A two-dimensional donor with Rashba coupling, in a Zeeman field

In effective atomic units, H = ½p² + 0.25(σ_xp_y − σ_yp_x) − σ_z − 1/r, with Pauli matrices σ. Enclose E, the lowest level with J_z = L_z + σ_z/2 = −1/2, in the 2D continuum.

Bounds, including intermediate ones, are rounded outwards (lower ones down, upper ones up), and each ε up to which W ≥ 0 is proved is rounded down. Gaps and percentages come from the printed numbers.

Without the attraction, H₀ has the lowest band ½p² − √((0.25p_y)² + (0.25p_x)² + 1²). At its minimum the spin lies along the field, and the energy is E₀ = −1.

Absorbing the coupling into a matrix gauge field costs at most (0.0625 + 0.0625)/2, so the diamagnetic inequality gives E ≥ −2 − 0.0625 − 1 = −3.0625. Giving 0.47p² to the attraction puts its lowest level in this sector, n = 1/2, at −2/0.94. Then the band of H₀ − 0.47p² starts at −0.25²/0.12 − 0.06·1²/0.125 ≥ −1.0009. Together, E ≥ −3.1286. From above, the trial function e^(−λr) with n, m, spin = 1/2, 0, ↓ has ⟨H⟩ = 0.5λ² − 2λ + 1, and λ = 2 gives E ≤ −1.

To prove E ≥ ε, show that H − ε has no negative eigenvalue. For a share t of the kinetic energy, write H − ε = [t(p² + λ²)/2 − 1/r] + W. The bracket is diagonal in the Sturmians, which are Coulomb functions with the common exponent λ and ⟨1/r⟩ = 1. Its entries are tλn − 1, with n = radial nodes + |m| + ½, so only the first few are negative. If W ≥ 0, then W ≥ WP(PWP)⁻¹PW for any projector P (Aronszajn), and with P on a few Sturmians that leaves a finite matrix. For one function φ, with w = ⟨s, Wφ⟩ on each Sturmian s, the determinant changes sign, so that one negative eigenvalue is lifted, if ⟨φ, Wφ⟩ + Σw²/(tλn − 1) < 0. Sturmians left out of a table have w = 0.

Take t = 0.9, λ = 1.3 and ε = −1.81. Then the band of H₀ − 0.45p² starts at −1. That is at least ε + tλ²/2 = −1.0495, so W ≥ 0. For the single Sturmian φ with n, m, spin = 1/2, 0, ↓,
  Wφ = [0.065/r + 0.965 + 0.25(σ_xp_y − σ_yp_x) − σ_z]φ.
The table has each operator's element between s and φ at λ = 1. By scaling, w is their sum with the weights 0.965/1.3 ≈ 0.74231, 0.25 and −1/1.3 ≈ −0.76923, plus 0.065 for s = φ.
s (n, m, spin) | overlap | σ_xp_y − σ_yp_x | σ_z | w | tλn − 1 | w²/(tλn − 1)
1/2, 0, ↓ | 1/2 | 0 | −1/2 | 0.82077 | −0.415 | −1.6233
3/2, 0, ↓ | −1/2 | 0 | 1/2 | −0.75577 | 0.755 | 0.75654
3/2, −1, ↑ | 0 | −√2/2 | 0 | −0.17678 | 0.755 | 0.041392
The last column and ⟨φ, Wφ⟩ = 0.82077 add up to −0.0046 < 0. That lifts the bracket's only negative entry, so E ≥ −1.81.

Now P takes all Sturmians with n ≤ N. The upper bound is Rayleigh–Ritz's in the same shells, with its own λ, and both are checked in interval arithmetic.
N | functions | λ | t | lower | upper | gap/binding | seconds, given λ
1/2 | 1 | 1.3 | 0.9 | −1.80 | −1.00 | 2.3 | 0.008
3/2 | 3 | 1.5 | 0.36 | −1.406 | −1.314 | 0.27 | 0.009
5/2 | 5 | 1.3 | 0.41 | −1.3505 | −1.3368 | 0.040 | 0.009
9/2 | 9 | 1.3 | 0.4 | −1.341375 | −1.341311 | 1.9e-4 | 0.009
13/2 | 13 | 1.3 | 0.4 | −1.34134103 | −1.34134077 | 7.6e-7 | 0.009
The binding energy obeys 0.34134077 ≤ E₀ − E ≤ 0.34134103, and relative gaps use its lower end. The earlier lower bounds fall short of the best upper one by 504% (diamagnetic inequality), 524% (shared kinetic energy) and 137% (one-function projection).

Perturbation theory from −2 adds 1 at first order, and −0.0625 (|m| = 1) at second order. Its total, −1.063, is above the best upper bound by 82% of the binding energy.

At N = 9/2 and λ = 1.3, a small t leaves more Sturmians with tλn < 1, and a large t makes W ≥ 0 fail sooner:
t | 1/(tλ) | W ≥ 0 is proved up to ε = | lower
0.04 | 19.2 | −1.0338 | none found
0.1 | 7.69 | −1.0845 | none found
0.2 | 3.85 | −1.1690 | −1.34164
0.4 | 1.92 | −1.3380 | −1.341375
0.69 | 1.11 | −1.5831 | −1.584

The best Ritz function's moments (uncertified), with the first trial's in brackets, are ⟨1/r⟩ ≈ 1.82 (4.00), ⟨r⟩ ≈ 1.51 (0.500), ⟨σ_xp_y − σ_yp_x⟩ ≈ −0.944 (0) and ⟨σ_z⟩ ≈ 0.313 (−1.00). The weights of abs(m) = 0 and 1 are 0.34335 and 0.65665.

Varying a factor on the coupling, which leaves E₀ the same:
factor | binding at least | at most
0.3 | 0.23212 | 0.23213
0.7 | 0.27976 | 0.27977
1 | 0.34134 | 0.34135
1.4 | 0.44814 | 0.44816

The sector's lowest level of H + gσ_z is concave in g, and its slope is the mean ⟨σ_z⟩. So the chords between lower bounds at ±g and E ≤ −1.34134077 enclose that mean.
g | lower at g | lower at −g | mean ≥ | ≤
0.3 | −1.43791009 | −1.55718720 | −0.4 | 0.8
0.03 | −1.33416020 | −1.35279603 | 0.23 | 0.39
0.003 | −1.34042267 | −1.34230233 | 0.306 | 0.321